Casimir bounds for Fe₈Mn₂ as a polyhedron of 12 triangles and 2 quadrilaterals

Sites 1, 2, 3, 4, 6, 7, 9, 10 are Fe³⁺ (s = 5/2); sites 5, 8 are Mn²⁺ (s = 5/2). H = Σ J Sᵢ·Sⱼ over 22 bonds (model values, cm⁻¹):
J = 40 on 1–2, 1–4, 1–9, 1–10, 2–3, 2–6, 2–7, 3–4, 3–6, 4–10, 6–7, 6–10, 7–9, 9–10
J = 4 on 3–5, 4–5, 5–6, 5–10, 6–8, 7–8, 8–9, 8–10
Bound E₀, the lowest of its 6.0×10⁷ energies, by splitting H into solvable pieces.

Bounds are rounded outwards (lower ones down, upper ones up). Gaps, the slack and its shares come from the printed numbers.

If H is a sum of pieces, E₀ is at least the sum of their lowest eigenvalues. S(A) sums the spins on the sites A, so S(A)² = Σ s(s+1) + 2Σ Sᵢ·Sⱼ. Two such spins of sizes a and b, coupled to c (written a ⊗ b → c), have S(A)·S(B) = [c(c+1) − a(a+1) − b(b+1)]/2. Images are under the 4 symmetries generated by (1 2)(3 4)(6 10)(7 9) and (3 7)(4 9)(5 8).

Minimizing each bond, E₀ ≥ −14×40×(5/2)×(5/2 + 1) − 8×4×(5/2)×(5/2 + 1) = −5180. That would need S₆·S(2,3,5,7,8,10) = −6×8.75 = −52.5, below its minimum −40.

A star is a site with some of its neighbours. A linear program shares the couplings among stars:
  4 S₆·S(2,3,5,7,8,10) ≥ −4×(5/2)×(15 + 1) = −160; likewise S₁₀·S(1,4,5,6,8,9)
  20 S₁·S(2,4,9,10) ≥ −20×(5/2)×(10 + 1) = −550; likewise S₂·S(1,3,6,7)
  4 S₃·S(2,4,5,6) ≥ −4×(5/2)×(10 + 1) = −110; likewise S₄·S(1,3,5,10), S₇·S(2,6,8,9) and S₉·S(1,7,8,10)
  16 S₆·S(2,3,7,10) ≥ −16×(5/2)×(10 + 1) = −440; likewise S₁₀·S(1,4,6,9)
  16 S₃·S(2,4,6) ≥ −16×(5/2)×(15/2 + 1) = −340; likewise S₄·S(1,3,10), S₇·S(2,6,9) and S₉·S(1,7,10)
Pairs in several pieces get their full J: 2×20 = 40 on 1–2; 20 + 16 + 4 = 40 on 1–4, 1–10; 2×16 + 2×4 = 40 on 3–4, 3–6, 6–10 (and pairs equivalent by symmetry). So E₀ ≥ −2×160 − 2×550 − 4×110 − 2×440 − 4×340 = −4100. No weights do better: ⟨Sᵢ·Sⱼ⟩ = −6.25 on 1–2, 1–10, 2–6, 3–5, 3–6, 4–5, 4–10, 5–6, 5–10, 6–7, 6–8, 7–8, 8–9, 8–10, 9–10; −7.5 on 1–4, 1–9, 2–3, 2–7, 3–4, 7–9; −8.75 on 6–10 obeys all such inequalities at this energy. But it makes S(5,6,10)² = 26.25 + 2×(−2×6.25 − 8.75) = −16.25, below its minimum 0.75.

Adding triangles:
  20 S₁·S(2,4,9) ≥ −20×(5/2)×(15/2 + 1) = −425; likewise S₂·S(1,3,7)
  2 S₆·S(3,7,10) ≥ −2×(5/2)×(15/2 + 1) = −42.5; likewise S₁₀·S(4,6,9)
  10 S(1,4,10)² ≥ 10×(1/2)×(3/2) = 7.5; likewise S(1,9,10)², S(2,3,6)² and S(2,6,7)²
  18 S₃·S(4,6) ≥ −18×(5/2)×(5 + 1) = −270; likewise S₄·S(3,10), S₇·S(6,9) and S₉·S(7,10)
  2 S(3,4,5)² ≥ 2×(1/2)×(3/2) = 1.5; likewise S(7,8,9)²
  2 S(5,6,10)² ≥ 2×(1/2)×(3/2) = 1.5; likewise S(6,8,10)²
  28 S₆·S₁₀ ≥ −28×(5/2)×(5/2 + 1) = −245
Pairs in several pieces get their full J: 2×20 = 40 on 1–2, 1–4, 1–10; 2×18 + 4 = 40 on 3–4; 20 + 18 + 2 = 40 on 3–6; 28 + 2×4 + 2×2 = 40 on 6–10 (and pairs equivalent by symmetry). Subtract the squares' s(s+1) terms, 144×8.75 = 1260. So E₀ ≥ −2×425 − 2×42.5 + 4×7.5 − 4×270 + 2×1.5 + 2×1.5 − 245 − 1260 = −3484. Bicliques such as S(3,10)·S(4,5,6) gain nothing.

S(A)², S(B)² and S(A)·S(B) commute, so mixed pieces are solvable too, bonded or not:
  20 S₁·S(2,4,9,10) + 5 S(2,4,9,10)² is least at 5/2 ⊗ 5 → 5/2: 20×(−15) + 5×30 = −150 [2 images]
  4 S₅·S(3,4,6,10) + 10 S(3,4,6,10)² is least at 5/2 ⊗ 0 → 5/2: 4×0 + 10×0 = 0 [2 images]
  10 S₃·S(2,4,6) + (5/3) S(2,4,6)² is least at 5/2 ⊗ 15/2 → 5: 10×(−85/4) + (5/3)×(255/4) = −425/4 [4 images]
  −10 S₆·S(1,4,9) + 5 S(1,4,9)² is least at 5/2 ⊗ 5/2 → 5: −10×(25/4) + 5×(35/4) = −75/4 [2 images]
  −(40/3) S₃·S(1,10) + (10/3) S(1,10)² is least at 5/2 ⊗ 5 → 15/2: −(40/3)×(25/2) + (10/3)×30 = −200/3 [4 images]
  −20 S₃·S₇ ≥ −20×(5/2)×(5/2) = −125; likewise S₄·S₉
Pairs in several pieces get their full J: 2×20 = 40 on 1–2, 6–10; 10 + 10/3 − 40/3 = 0 on 1–3; 20 + 2×10 = 40 on 1–4, 3–4, 3–6; 10 − 10 = 0 on 1–6; 20 + 2×20/3 + 2×10/3 = 40 on 1–10; 2×10 − 20 = 0 on 3–7; 20 + 10/3 − 10 − 40/3 = 0 on 3–10 (and pairs equivalent by symmetry). Subtract the squares' s(s+1) terms, (590/3)×(35/4) = 10325/6. So E₀ ≥ −2×150 − 4×425/4 − 2×75/4 − 4×200/3 − 2×125 − 10325/6 = −3000.

Any state's mean energy bounds E₀ from above. A collinear state with 2, 4, 6, 9 down frustrates 1–10, 2–6, 3–5, 5–10, 7–8, 8–10 and gives −12×250 − 4×25 + 4×25 + 2×250 = −2500. In a coupled state Sᵢ acts as gᵢS(A) (projection theorem), with g = 1 at first. Joining A to B adds the energy K times the product S(A)·S(B), where K = Σ J gᵢgⱼ over the bonds between them:
  Align S(1,3,7) to 15/2: g = 1/3.
  Align S(4,6,9) to 15/2: g = 1/3.
  S₅ with S₈, 5/2 ⊗ 5/2 → 0: product (0 − 8.75 − 8.75)/2 = −8.75, K = 0, energy 0.
  S(1,3,7) with S₂, 15/2 ⊗ 5/2 → 5: product (30 − 63.75 − 8.75)/2 = −21.25, K = 3×40×(1/3) = 40, energy −850; g scales by (63.75 − 21.25)/30 = 17/12 and −5/12.
  S(4,6,9) with S₁₀, 15/2 ⊗ 5/2 → 5: product (30 − 63.75 − 8.75)/2 = −21.25, K = 3×40×(1/3) = 40, energy −850; g scales by (63.75 − 21.25)/30 = 17/12 and −5/12.
  S(1,2,3,7) with S(4,6,9,10), 5 ⊗ 5 → 0: product (0 − 30 − 30)/2 = −30, K = 6×40×(17/36)×(17/36) + 2×40×(−5/12)×(17/36) = 340/9, energy −3400/3.
So E₀ ≤ −2×850 − 3400/3 = −8500/3, with S = 0.

method | certified E₀ | relative gap to −2891.9
22 bonds | ≥ −5180.0 | 79%
+ 202 stars | ≥ −4100.0 | 42%
+ 12 triangles | ≥ −3484.0 | 20%
+ 24 bicliques | ≥ −3484.0 | 20%
16 pieces as above | ≥ −3000.0 | 3.7%
best mixed pieces found (0.6 s) | ≥ −2961.8 | 2.4%
SDP, ⟨O†O⟩ ≥ 0 for O linear in the spins (16 moments, <0.1 s) | ≥ −3505.9 | 21%
SDP, O quadratic (308 moments, 0.3 s) | ≥ −2906.1 | 0.49%
collinear | ≤ −2500.0 | 14%
coupled | ≤ −2833.3 | 2.0%
matrix-product state (80 multiplets kept, S = 0, 7 s) | ≤ −2891.9 | 0

Uncertified ⟨Sᵢ·Sⱼ⟩, averaged over images, in the matrix-product state (coupled state in brackets): −7.47 (−7.08) on 1–2, −6.60 (−6.89) on 1–4, 4.80 (5.90) on 1–10, −7.07 (−6.69) on 3–4, −0.13 (0.00) on 3–5, −6.59 (−6.89) on 3–6, −0.0004 (0.00) on 5–6, −7.47 (−7.08) on 6–10. The last split's slack, −2891.9 + 3000 = 108.1, divides among its pieces by how far their means in that state (from unrounded correlations) exceed their minima:
piece | mean | minimum | share with images
4 S₅·S(3,4,6,10) + 10 S(3,4,6,10)² | 25.4 | 0 | 47%
20 S₁·S(2,4,9,10) + 5 S(2,4,9,10)² | −142.3 | −150 | 14%
−10 S₆·S(1,4,9) + 5 S(1,4,9)² | −11.1 | −18.75 | 14%
−(40/3) S₃·S(1,10) + (10/3) S(1,10)² | −63.7 | −200/3 | 11%
10 S₃·S(2,4,6) + (5/3) S(2,4,6)² | −104.3 | −106.25 | 7%
−20 S₃·S₇ | −121.4 | −125 | 7%